Extinction rate of a population with infection, drift and death by isolation

Each site of an infinite chain is empty (0) or holds a particle (1). Strings of adjacent sites change as follows:
1 → 0 at rate 1
10 → 11 and 01 → 11 at rate 0.5 each
01 → 10 at rate 0.5
010 → 000 at rate 1.5
Bound the gap α above the empty state: the supremum of the rates at which the mean particle number decays exponentially from every finite start.

Bounds are rounded outwards (lower ones down, upper ones up). Percentages come from the printed bounds.

Let [w] count the occurrences of a pattern w, with * for any site, and let a prime denote the expected rate of change. Empty sites can be eliminated, as in [10] = [1] − [11]. Then
[1]′ = −1.5[1] + 2[11] − 1.5[111]
[11]′ = [1] − 3.5[11] + 1.5[1*1] − [111]
[1*1]′ = 1.5[11] − 6[1*1] + 2[111] + 1.5[1**1] + 0.5[1*11] + 1.5[11*1] − 3[1111]
[111]′ = [11] + [1*1] − 5.5[111] + 0.5[1*11] + [11*1] − [1111]

Lower bounds. These equations need not close. It is enough to find a combination F, at least a multiple of the particle number, with F′ ≤ −γF in every finite configuration; then α ≥ γ.
- F = [1] has F′ = −1.5[1] + 2[11] − 1.5[111]. On the configurations 1, 11, 101, 111, 1001, 1011, 1101, 1111, −F′/F is 1.50, 0.50, 1.50, 0.67, 1.50, 0.83, 0.83, 0.75. In general −F′ − 0.5F = [010] + 0.5[111] ≥ 0, so α ≥ 0.5.
- F = 12[1] + 7[11] + [1*1] − 5[111] = 12[1] + 3[11] + 4[011] + [101] has F′ = −11[1] − 4[11] − 0.5[1*1] + 4.5[111] + 1.5[1**1] − 2[1*11] − 3.5[11*1] + 2[1111]. On the configurations 1, 11, 101, 111, 1001, 1011, 1101, 1111, −F′/F is 0.92, 0.84, 0.90, 0.80, 0.85, 0.86, 0.90, 0.82. In general −F′ − 0.77F = 0.08[01] + 1.41[101] + 1.5[0001] + 0.18[0010] + 0.55[0110] + 0.32[1011] + 2[1101] + 1.45[1111] ≥ 0, so α ≥ 0.77.

Upper bounds. Ending the process once its particles span more than 3 sites only speeds the decay. The shapes 1, 11, 101, 111 then have the generator G = [[−3.5,1,0,0], [2,−3.5,0.5,1], [5,0.5,−8,1], [0,2,1,−4.5]]. The vector f = (23, 48, 27, 40) has −Gf = (32.5, 68.5, 37, 57) ≤ 1.43f, so α ≤ 1.43. Widths 2, 4, 6, 9, 12 with f optimized give 2.09, 1.13, 0.917, 0.8552, 0.8472 (the last in 4 s).

An F with F′ ≥ −γF likewise gives α ≤ γ. Linear programs over the patterns up to each length, verified in integers, give:
length | α ≥ | α ≤ | seconds
1 | 0.500 | 1.50 | 0.1
2 | 0.500 | 1.22 | 0.2
3 | 0.792 | 0.887 | 0.2
4 | 0.831 | 0.8518 | 0.2
5 | 0.8396 | 0.8468 | 0.3
6 | 0.8430 | 0.84612 | 0.7
8 | 0.84520 | 0.84606 | 12

So 0.84520 ≤ α ≤ 0.84606, a width of 0.10% of the upper bound. Counts of single sites reach 59% of the upper bound.